NH₂⁸⁺ as an equilateral triangle: a lower bound from the local energy, built term by term

An electron moves around these fixed nuclei, with positions (x, y, z) in bohr:
  1: charge 7 at (0.001, 0, 0)
  2: charge 1 at (−0.242, 0.14, 0)
  3: charge 1 at (−0.242, −0.14, 0)
E is the ground-state energy. In atomic units, without the constant repulsion between the nuclei, H = −∇²/2 + V, where V is the sum over the nuclei of −(charge)/(distance from the nucleus). Write Δ for ∇².
A variational calculation with many Gaussians gives E ≈ −31.429 (computed). The task is to prove a lower bound without a basis set.

Terms that are alike share a coefficient, and are written as sums:
  Σ is over all the nuclei
  Σ_A is over nucleus 1
  Σ_B is over nuclei 2 and 3
  Σ_K is over the pairs (1, 2) and (1, 3), 0.28 apart
  Σ_L is over the pair (2, 3), 0.28 apart
Inside a sum, a is the electron's distance from the first nucleus and b from the second. So |∇a| = 1 and Δa = 2/a, and c = ∇a·∇b is the cosine of the angle between the directions to the two nuclei. Also r² = x² + y² + z².

The local energy of φ = exp(−S) is
  W = Hφ/φ = V + ΔS/2 − |∇S|²/2.
For any state ψ, integration by parts gives ⟨ψ|H − W|ψ⟩ = ∫|∇ψ − ψ∇φ/φ|²/2 ≥ 0, so E ≥ inf W (Barta's inequality). Here S must be finite inside the region. It may have cusps, but no kink across a surface, which would add a delta function to W. W is concave in the coefficients of S, so optimizing them is a convex problem with one constraint for each configuration, and only a few constraints are active. Adding a multiple of f to S changes W at the rate Δf/2 − ∇S·∇f. It can raise the best bound by at most its coefficient times the sum of these rates, weighted by the active constraints' Lagrange multipliers. Limits are for ε → 0⁺. Where W diverges, the constraint is that its leading coefficient is not negative, and the rates are those of that coefficient. The rates use the printed coefficients. Multipliers and optimized values are only computed. The multipliers add up to 1, apart from those where W diverges, and negligible ones are left out. “Proved” means that W ≥ the bound was verified for all configurations by interval arithmetic on boxes, with 1/r as a coordinate far away, and with each pole bounded through its coefficient. Proved bounds are rounded down, and the gaps and their percentages come from the bounds and E as printed.

Start with S = α Σ_A(a) + β Σ_B(a), a product of orbitals on all the nuclei. W's poles at the nuclei must not be negative, so α ≥ 7 and β ≥ 1. But far away all the ∇a are parallel, so |∇S|² tends to at least 81, and the best bound is only −81/2. S needs each cusp only near its own nucleus.

Each new term comes from a scan of simple ones, with additive constants sized from the variational calculation. Every candidate in turn is added, with all the coefficients roughly optimized, and one is picked by how close its bound comes to the computed E, with a penalty for a long formula. The other candidates shown are sampled afterwards, favouring those that gain, but leaving out any that beat it or nearly tie. Pairs of the candidates shown are tried too, though some may be skipped. A pair is kept only if it looks clearly better than those tried that include the term picked and have no tiny coefficient. The search also tries dropping a term that it added earlier. These tries are reported only when they are adopted.

Round 1. About 170 candidates are tried for a term γf, including these:
  f = ln(10 Σ_A(exp(−4a)) + Σ_B(exp(−4a))).
  f = Σ_L(ln(a + b)), Δf = Σ_L(2/(a(a + b)) + 2/(b(a + b)) − 2(1 + c)/(a + b)²).
  f = z²/(0.03 + r²)², Δf = 2/(0.03 + r²)² − 28z²/(0.03 + r²)³ + 24r²z²/(0.03 + r²)⁴.
  f = x²y²/(0.03 + r²)², Δf = 2x²/(0.03 + r²)² + 2y²/(0.03 + r²)² − 44x²y²/(0.03 + r²)³ + 24r²x²y²/(0.03 + r²)⁴.
  f = z²/(0.01 + r²)², Δf = 2/(0.01 + r²)² − 28z²/(0.01 + r²)³ + 24r²z²/(0.01 + r²)⁴.
  f = ln(5 Σ_A(exp(−6a)) + Σ_B(exp(−6a))).
With all the coefficients optimized again:
  f | best γ | bound
  ln(10 Σ_A(exp(−4a)) + Σ_B(exp(−4a))) | −1.1 | −31.9
  Σ_L(ln(a + b)) | 0.047 | −38.4
  z²/(0.03 + r²)² | no gain (meaning under about 1% of what is left to gain)
  x²y²/(0.03 + r²)² | no gain
  z²/(0.01 + r²)² | no gain
  ln(5 Σ_A(exp(−6a)) + Σ_B(exp(−6a))) | −0.38 | −32.0
Keep ln(10 Σ_A(exp(−4a)) + Σ_B(exp(−4a))), so that S = α Σ_A(a) + β Σ_B(a) + γ ln(10 Σ_A(exp(−4a)) + Σ_B(exp(−4a))).
With γ = −1.1, β = 0.12 and α = 2.95, E ≥ −31.9 is proved, which leaves a gap of 0.47 to the computed E.
At the optimum, the active constraints are:
  (1) (−0.15, 0, 0.16), 0.22 from nucleus 1: multiplier 0.64
  (2) (0.087, 0, 0.001), 0.086 from nucleus 1: multiplier 0.36

Round 2. About 160 candidates are tried for a term δf, including these:
  f = Σ_K(ln(0.1 + ab)), Δf = Σ_K(2a/(b(0.1 + ab)) + 2b/(a(0.1 + ab)) + 2c/(0.1 + ab) − a²/(0.1 + ab)² − b²/(0.1 + ab)² − 2abc/(0.1 + ab)²).
  f = Σ_A(ln(0.5 + a)), Δf = Σ_A(2/(a(0.5 + a)) − 1/(0.5 + a)²).
  f = Σ_L(1/(a + b)), Δf = Σ_L(−2/(a(a + b)²) − 2/(b(a + b)²) + 4(1 + c)/(a + b)³).
  f = Σ_K(ln(a + b)), Δf = Σ_K(2/(a(a + b)) + 2/(b(a + b)) − 2(1 + c)/(a + b)²).
With all the coefficients optimized again:
  f | rates at (1), (2) | weighted sum | best δ | bound
  Σ_K(ln(0.1 + ab)) | −3.2, 20 | 5.2 | 0.051 | −31.74
  Σ_A(ln(0.5 + a)) | −4.2, 5.5 | −0.71 | −0.15 | −31.82
  Σ_L(1/(a + b)) | 5.1, 25 | 12 | 0.0020 | −31.86
  Σ_K(ln(a + b)) | −13, −20 | −16 | −0.022 | −31.57
Keep Σ_K(ln(a + b)), so that S = α Σ_A(a) + β Σ_B(a) + γ ln(10 Σ_A(exp(−4a)) + Σ_B(exp(−4a))) + δ Σ_K(ln(a + b)).
With δ = −0.022, γ = −1.1, β = 0.169 and α = 3.027, E ≥ −31.577 is proved, which leaves a gap of 0.15.
At the optimum, the active constraints are:
  (1) (−0.14, 0, 0.21), 0.25 from nucleus 1: multiplier 0.98
  (2) (0.13, 0, 0), 0.13 from nucleus 1: multiplier 0.02
  (3) (0.001 + ε, 0, 0), on nucleus 1: εW → α − 3.76γ + 7.13δ − 7 (to three digits), multiplier 3.1

Round 3. About 160 candidates are tried for a term ηf, including these:
  f = Σ_K(1/(a + b)), Δf = Σ_K(−2/(a(a + b)²) − 2/(b(a + b)²) + 4(1 + c)/(a + b)³).
  f = Σ_K((a − b)⁴), Δf = Σ_K(8(a − b)³/a − 8(a − b)³/b + 24(1 − c)(a − b)²).
  f = x²/(0.1 + r²), Δf = 2/(0.1 + r²) − 14x²/(0.1 + r²)² + 8r²x²/(0.1 + r²)³.
  f = ln(Σ(exp(−8a))), for which, with m for the sum, ∇m = Σ((−8 exp(−8a))∇a), Δm = Σ((64 − 16/a) exp(−8a)) and Δf = Δm/m − |∇m|²/m².
One more from the sample is left out, because its weighted sum of rates is unreliable.
With all the coefficients optimized again:
  f | rates at (1), (2), (3) | weighted sum | best η | bound
  Σ_K(1/(a + b)) | 61, 85, −25 | −16 | −0.0042 | −31.512
  Σ_K((a − b)⁴) | 0.0053, −0.62, −0.18 | −0.57 | −0.089 | −31.529
  x²/(0.1 + r²) | −1.0, −14, 0 | −1.3 | −0.0071 | −31.568
  ln(Σ(exp(−8a))) | 20.5, 6.46, −6.60 | −0.24 | no gain
Keep Σ_K(1/(a + b)), so that S = α Σ_A(a) + β Σ_B(a) + γ ln(10 Σ_A(exp(−4a)) + Σ_B(exp(−4a))) + δ Σ_K(ln(a + b)) + η Σ_K(1/(a + b)).
With η = −0.004, δ = −0.0434, γ = −1.1, β = 0.198 and α = 3.079, E ≥ −31.514 is proved, which leaves a gap of 0.085.
At the optimum, the active constraints are:
  (1) (−0.14, 0, 0.27), 0.30 from nucleus 1: multiplier 0.693
  (2) (−0.15, 0, 0.06), 0.16 from nucleus 1: multiplier 0.2
  (3) (0.03, 0, 0), 0.029 from nucleus 1: multiplier 0.1
  (4) (−0.49, 0, 0), 0.28 from nuclei 2 and 3: multiplier 0.007

Round 4. About 160 candidates are tried for a term ζf, including these:
  f = Σ_K(1/(0.03 + ab)), Δf = Σ_K(−2a/(b(0.03 + ab)²) − 2b/(a(0.03 + ab)²) − 2c/(0.03 + ab)² + 2a²/(0.03 + ab)³ + 2b²/(0.03 + ab)³ + 4abc/(0.03 + ab)³).
  f = ln(2 Σ_A(exp(−15a)) + Σ_B(exp(−15a))).
  f = Σ_L(ab/(a + b)), Δf = Σ_L(2a/(b(a + b)) + 2b/(a(a + b)) + 2c/(a + b) − 2a(2 + c)/(a + b)² − 2b(2 + c)/(a + b)² + 4ab(1 + c)/(a + b)³).
  f = ln(2 Σ_A(exp(−8a)) + Σ_B(exp(−8a))).
One more from the sample is left out, because its weighted sum of rates is unreliable.
With all the coefficients optimized again:
  f | rates at (1), (2), (3), (4) | weighted sum | best ζ | bound
  Σ_K(1/(0.03 + ab)) | 440, −130, −8200, 380 | −540 | −0.0000026 | −31.510
  ln(2 Σ_A(exp(−15a)) + Σ_B(exp(−15a))) | 71, 39, −400, 72 | 18 | 0.0032 | −31.472
  Σ_L(ab/(a + b)) | −1.1, 2.1, −2.0, −1.9 | −0.56 | −0.046 | −31.486
  ln(2 Σ_A(exp(−8a)) + Σ_B(exp(−8a))) | 30.8, −2.13, −192, 33.6 | 2.0 | 0.035 | −31.481
Keep ln(2 Σ_A(exp(−15a)) + Σ_B(exp(−15a))), so that S = α Σ_A(a) + β Σ_B(a) + γ ln(10 Σ_A(exp(−4a)) + Σ_B(exp(−4a))) + δ Σ_K(ln(a + b)) + η Σ_K(1/(a + b)) + ζ ln(2 Σ_A(exp(−15a)) + Σ_B(exp(−15a))).
With ζ = 0.003, η = −0.004, δ = −0.0436, γ = −1.14, β = 0.1892 and α = 2.9746, E ≥ −31.474 is proved, which leaves a gap of 0.045.

In all, S = 2.9746 Σ_A(a) + 0.1892 Σ_B(a) − 1.14 ln(10 Σ_A(exp(−4a)) + Σ_B(exp(−4a))) − 0.0436 Σ_K(ln(a + b)) − 0.004 Σ_K(1/(a + b)) + 0.003 ln(2 Σ_A(exp(−15a)) + Σ_B(exp(−15a)))
gives E ≥ −31.474. The gap is 0.14% of the binding energy, −E.